Smearing bounds for a quantum plasma of two species

Point charges Z fill space on a rigid background of charge density −3/(4πr_s³), with Coulomb forces, in Hartree units. We bound the ground-state energy per particle, ε, at r_s = 0.08, 0.8, 8 and 20.

Species | Fixed share | Z | Mass | Statistics
A | 0.7 | 1 | 1 | Bose
B | 0.3 | 2 | 5 | Fermi, one flavour

Bounds are rounded outwards (lower ones down, upper ones up), and each species' trial energy is rounded up. Gaps come from the printed numbers.

Following Lieb and Narnhofer, smear each charge over a radius R, with a share Q(y) of it within yR. By Newton's theorem that lowers the repulsion, and with the self-energies Z²α/R added the electrostatic energy is positive. Here α = (1 + ∫₀¹Q²/y² dy)/2. The background costs ZβR²/(2r_s³) more, with β = ∫₀¹y² dQ. The best R = r_s∛(Zα/β) bounds the potential energy by −cZ^(5/3)/r_s, where c = (3/2)∛(α²β).

(a) The density ∝ (1 + 3y²)(1 − y⁴) has Q = (35/48)y³ + (21/16)y⁵ − (5/16)y⁷ − (35/48)y⁹, so Q²/y² = (1225/2304)y⁴ + (245/128)y⁶ + (973/768)y⁸ − (1085/576)y¹⁰ − (465/256)y¹² + (175/384)y¹⁴ + (1225/2304)y¹⁶. Then 2α = 1 + 245/2304 + 35/128 + 973/6912 − 1085/6336 − 465/3328 + 35/1152 + 1225/39168 = 83440/65637, and β = 7/16 + 15/16 − 35/144 − 105/176 = 53/99. So ∛(α/β) = 1.059 and c ≤ 0.9004.

(b) The density ∝ (1 + 5y³)(1 − y⁴)/y² has Q = (40/57)y + (50/57)y⁴ − (8/57)y⁵ − (25/57)y⁸, so Q²/y² = 1600/3249 + (4000/3249)y³ − (640/3249)y⁴ + (2500/3249)y⁶ − (2800/3249)y⁷ + (64/3249)y⁸ − (2500/3249)y¹⁰ + (400/3249)y¹¹ + (625/3249)y¹⁴. Then 2α = 1 + 1600/3249 + 1000/3249 − 128/3249 + 2500/22743 − 350/3249 + 64/29241 − 2500/35739 + 100/9747 + 125/9747 = 3869006/2251557, and β = 40/171 + 100/171 − 40/399 − 20/57 = 440/1197. So ∛(α/β) = 1.327 and c ≤ 0.9712.

(c) The density ∝ y²(1 + 5y³) has Q = (8/33)y⁵ + (25/33)y⁸, so Q²/y² = (64/1089)y⁸ + (400/1089)y¹¹ + (625/1089)y¹⁴. Then 2α = 1 + 64/9801 + 100/3267 + 125/3267 = 10540/9801, and β = 40/231 + 20/33 = 60/77. So ∛(α/β) = 0.8837 and c ≤ 0.9128.

The uniform ball has α = β = 3/5 and c = 9/10, the best of these. Here ⟨Z^(5/3)⟩ = 0.7 + 0.3 × 3.17480 = 1.65244, which one radius for all would raise to ∛(⟨Z²⟩²⟨Z⟩) = ∛(1.9² × 1.3) = 1.67424. Ideal Fermi seas bound the kinetic energy by (0.3 × 0.131981)/r_s² = 0.0395943/r_s². From above, fermions take the best of a Fermi sea and a polarized determinant of Gaussians on a bcc lattice while bosons take a Bogoliubov state or a bcc crystal of Gaussians. The species are either mixed but independent, or apart in neutral domains, and the table has each one's energy per particle.

r_s | 0.08 | 0.8 | 8 | 20
ε ≥, uniform balls of one radius | −12.65 | −1.822 | −0.1878 | −0.07525
ε ≥, (a) | −12.42 | −1.798 | −0.1854 | −0.07430
ε ≥, (b) | −13.88 | −1.945 | −0.2000 | −0.08015
ε ≥, (c) | −12.67 | −1.824 | −0.1880 | −0.07532
ε ≥, uniform balls with R ∝ ∛Z | −12.41 | −1.798 | −0.1853 | −0.07427
A mixed | −2.06 (Bogoliubov) | −0.298 (Bogoliubov) | −0.0429 (crystal) | −0.02413 (crystal)
B mixed | 2.92 (sea) | −1.846 (crystal) | −0.2462 (crystal) | −0.10268 (crystal)
ε ≤, mixed | −0.56 | −0.762 | −0.1038 | −0.04769
A apart | −2.43 (Bogoliubov) | −0.357 (Bogoliubov) | −0.0469 (crystal) | −0.02801 (crystal)
B apart | 11.63 (sea) | −2.232 (crystal) | −0.3136 (crystal) | −0.13161 (crystal)
ε ≤, apart | 1.79 | −0.919 | −0.1269 | −0.05909
best gap/(0.9⟨Z^(5/3)⟩/r_s) | 64% | 47% | 31% | 20%